Si–H stretches of ethynylsilane with 2 quanta

In ethynylsilane (SMILES C#C[SiH3]), take 3 Si–H bonds that share their Si atom, namely those of the SiH₃ group, and no other motion. With Δrᵢ a bond's extension and Morse parameters a = 1.46 Å⁻¹, let xᵢ = aᵢΔrᵢ ∈ ℝ, pᵢ = −i∂/∂xᵢ and yᵢ = 1 − exp(−xᵢ). Masses, angles and B3LYP/def2-SVP force constants, rounded, give in cm⁻¹

H = 36.9(p₁² + p₂² + p₃²) − 0.85(p₁p₂ + p₁p₃ + p₂p₃) + 34000(y₁² + y₂² + y₃²) + 780(y₁y₂ + y₁y₃ + y₂y₃).

With eigenvalues E₀ ≤ E₁ ≤ … counted by multiplicity, enclose the cluster E₄ to E₉, in which the bonds share 2 quanta. All claims are about this model, not about experiment.

Bounds, including derived ones and the highest Ritz value, are rounded outwards (lower ones down, upper ones up), and the fraction paid for each cross term is rounded up. Percentages come from the printed numbers.

Uncoupled, the Morse levels are 2240.179(v + ½) − 36.9(v + ½)². In products of those states the cluster's diagonal energies are 7593.9 for |200⟩, |020⟩, |002⟩; 7668.5 for |110⟩, |101⟩, |011⟩. Moving one quantum gives elements such as ⟨200|H|110⟩ = −0.1; for harmonic bonds 1 and 2 with a single quantum it would be −0.425·30.35 + 390/30.35 = −0.05, where 30.35 is √(34000/36.9). The eigenvalues of this block are the usual local-mode estimate, and are not bounds.

To count levels, pay for each cross term out of its two squares (2|ab| ≤ a² + b²). That leaves 0.976 of the pᵢ² terms and 0.976 of the yᵢ² terms, so H is at least a sum of Morse oscillators with levels 2186.414(v + ½) − 36.0144(v + ½)². It gives E₄ ≥ 7409.3, which is 183 too low. But it has just 10 states with at most 2 quanta, and the lowest of the others, |003⟩, proves E₁₀ ≥ 9379.6.

That is 1711 above the highest Ritz value in those 10 products, 7668.92, so Temple's inequality, with that Ritz vector's variance, gives E₉ ≥ 7664.50. For the other levels it would divide by spacings inside the cluster. Lehmann's method needs only the outer gap: if (H − λ)(H − 9379.6) is negative on a j-dimensional space, then E_(10−j) > λ. The table gives the distance between Lehmann's and Ritz's bounds before rounding (but with their floating-point margins), for three levels and for the widest in the cluster, which is also given relative to the cluster's spread of 74.9.

quanta in the basis | functions | E₀ | E₄ | E₉ | widest | widest/spread | time
≤ 2 | 10 | 0.022 | 2.5 | 2.6 | 4.1 | 5.5% | 40 ms
≤ 4 | 35 | 0.00011 | 0.26 | 0.21 | 0.40 | 0.53% | 60 ms
≤ 6 | 84 | 1.1×10⁻⁶ | 0.0023 | 0.0021 | 0.0026 | 0.0035% | 100 ms
≤ 8 | 165 | 1.0×10⁻⁷ | 3.9×10⁻⁵ | 3.0×10⁻⁵ | 3.9×10⁻⁵ | 5.2×10⁻⁵% | 400 ms

The best enclosures are 3332.77911 ≤ E₀ ≤ 3332.77912 and the following. The last column is the Ritz state's weight on products with all quanta in one bond, uncertified.

level | enclosure | block's eigenvalue | which is | weight
E₄ | [7592.79949, 7592.79954] | 7593.87 | too high | 1.00
E₅, E₆ | [7592.81712, 7592.81717] | 7593.88 | too high | 1.00
E₇ | [7667.08586, 7667.08591] | 7668.42 | too high | 5×10⁻⁵
E₈, E₉ | [7667.65317, 7667.65321] | 7668.575 | too high | 1×10⁻⁵

The same calculation encloses the lower clusters. The lowest 3 levels of a cluster span [0.57973, 0.57975] with 1 quantum and [0.01758, 0.01768] with 2. So for these Si–H bonds the span provably shrinks from 1 to 2 quanta.

Gaps and ratios use the printed bounds unless stated. Intermediate decimals and uncertified values are each rounded from full precision.